Lower bounds from smaller clusters, for a biexciton with hole masses 10 and 1 and electron masses 3 and 1

Four point charges move in continuous three-dimensional space, with H = Σ pᵢ²/2mᵢ + Σᵢ<ⱼ qᵢqⱼ/rᵢⱼ and ħ = 1. Particles 1 to 4 have charges +1, −1, +1, −1 and masses 10, 3, 1, 1. E is the bottom of the spectrum, at zero total momentum. Labels such as 12 name groups of particles. Bound E by splitting H.

Bounds are rounded outwards (lower ones down, upper ones up). Gaps, and percentages of them, come from the printed numbers.

If H is split into pieces, E is at least the sum of their ground energies. An attraction −g/r with kinetic energy νk²/2, where the momentum k is conjugate to the separation, has the ground energy −g²/(2ν). An isolated pair has ν = 1/mᵢ + 1/mⱼ:
attracting pairs | g | ν | energy alone
12 | 1 | 13/30 | −15/13
14 | 1 | 1.1 | −5/11
23 | 1 | 4/3 | −0.375
34 | 1 | 2 | −0.25

Drop the repulsions (13, 24) and divide each particle's kinetic energy equally among its attractions. Rounded down, the pairs get ν₁₂ = 0.2166; ν₁₄ = 0.55; ν₂₃ = 2/3; ν₃₄ = 1, so E ≥ −½[1/0.2166 + 1/0.55 + 1/(2/3) + 1/1] ≥ −4.4675. Better, particle 1 gives all to 12; 2 gives all to 12; 3 gives 0.67 to 23 and 0.33 to 34; 4 gives 0.67 to 14 and 0.33 to 34. Then ν₁₂ = 13/30; ν₁₄ = ν₂₃ = 0.67; ν₃₄ = 0.66, and E ≥ −½[1/(13/30) + 2 × 1/0.67 + 1/0.66] ≥ −3.4040.

At zero total momentum p₁ can be eliminated, and any combination Σcₙpₙ with cⱼ − cᵢ = 1 (and c₁ = 0) is conjugate to the separation of i and j. A semidefinite program picks
k₁₂ = p₂ + 0.412p₃ + 0.214p₄, ν₁₂ = 0.415
k₁₄ = 0.054p₂ + 0.242p₃ + p₄, ν₁₄ = 0.828
k₂₃ = −0.128p₂ + 0.872p₃ + 0.162p₄, ν₂₃ = 0.891
k₃₄ = −0.031p₂ − 0.535p₃ + 0.465p₄, ν₃₄ = 1.057
To three decimals, Σνk² is 0.433p₂² + 1.099p₃² + 1.099p₄² + 0.2p₂·p₃ + 0.2p₂·p₄ + 0.2p₃·p₄, and twice the kinetic energy is 0.433p₂² + 1.1p₃² + 1.1p₄² + 0.2p₂·p₃ + 0.2p₂·p₄ + 0.2p₃·p₄. Unrounded, the latter minus the former is positive semidefinite. So E ≥ −½[1/0.415 + 1/0.828 + 1/0.891 + 1/1.057] ≥ −2.8429.

A triple can also keep part of a repulsion. Each takes a positive part of the kinetic form, which fixes its three ν (rounded here, with their shares of the isolated values; the rest of each is spent in triples that lack that pair). Its energy is at least inf (hφ)/φ for its Hamiltonian h and any φ > 0 (Barta). Here log φ is a polynomial of 255 terms in compactified distances, and Bernstein expansions verify the infimum. With optimized shares:
124: potential −0.51/r₁₂ − 0.83/r₁₄ + 0.78/r₂₄, with ν₁₂ = 0.2189 (51%), ν₁₄ = 0.5742 (52%), ν₂₄ = 0.4108 (31%). Its pair 14 alone would have −0.5999, and the triple is above −0.60477.
123: potential −0.49/r₁₂ − 0.8/r₂₃ + 0.8/r₁₃, with ν₁₂ = 0.2142 (49%), ν₂₃ = 0.5709 (43%), ν₁₃ = 0.1542 (14%). Its pair 23 alone would have −0.5605, and the triple is above −0.56466.
234: potential −0.2/r₂₃ − 0.53/r₃₄ + 0.22/r₂₄, with ν₂₃ = 0.4778 (36%), ν₃₄ = 1.0144 (51%), ν₂₄ = 0.1174 (8.8%). Its pair 34 alone would have −0.1385, and the triple is above −0.13965.
134: potential −0.17/r₁₄ − 0.47/r₃₄ + 0.2/r₁₃, with ν₁₄ = 0.3485 (32%), ν₃₄ = 0.9031 (45%), ν₁₃ = 0.1383 (13%). Its pair 34 alone would have −0.1223, and the triple is above −0.12378.
So E ≥ −0.60477 − 0.56466 − 0.13965 − 0.12378 ≥ −1.4329.

Alternatively, keep all six forces. At each distance R of its nuclei, a hydrogen molecule's electrons lie above the clamped curve W(R), which includes 1/R and is bounded below separately. Let −ε(s) be the resulting lower bound on the nuclear motion sk²/2 + W, so that ε(0) = 1.1746. Let 2 and 4 play the molecule's electrons, with an inverse mass of at least a = 0.3333, and keep only the relative motion of 1 and 3, whose inverse masses, rounded down, add up to ν = 1.1. Scaling gives s = ν/a ≥ 3.3, and E ≥ −ε/a = −1.0118/0.3333 ≥ −3.0358. Better, give a share θ of the whole potential to this molecule, with a = 0.3333, and the rest to a second, of opposite charges, in which 1 and 3 play the electrons, with inverse mass b = 0.1. What is left lets the nuclei vibrate with s = (1.1 − 2b)/a ≥ 2.7 and (1.3333 − 2a)/b ≥ 6.6. So E ≥ −1.0118θ²/a − 1.0118(1 − θ)²/b, whose maximum, near θ = 0.769, is at least −2.3352. The value ε = 1.0118 isn't set by the well, but is all that is proved about W beyond R = 170.

From above, the separately calculated fragments 12 + 34 give E ≤ −1.4038, which 200 correlated Gaussians don't improve. Relative to that energy:
pieces | E ≥ | gap | seconds
pairs, equal shares | −4.4675 | 218% | –
pairs, tuned shares | −3.4040 | 142% | –
pairs, mixed momenta | −2.8429 | 103% | 0.03
triples | −1.4329 | 2.1% | 85
one hydrogen molecule | −3.0358 | 116% | –
two hydrogen molecules | −2.3352 | 66% | –
Thus −1.4329 ≤ E ≤ −1.4038, from the row for triples. Triples close 98% of the gap that pairs leave.

The rest is uncertified. The triples' own trial energies add up to −1.4214, so up to about 40% of their gap comes from bounding them, and the rest from the splitting. With the repulsions dropped, the best triples would give about −2.78. The last column is the loss, relative to |E|, of the best splitting without that triple and its copies.
triple | loss without it
124 | 23%
123 | 22%
234 | 4.4%
134 | 3.5%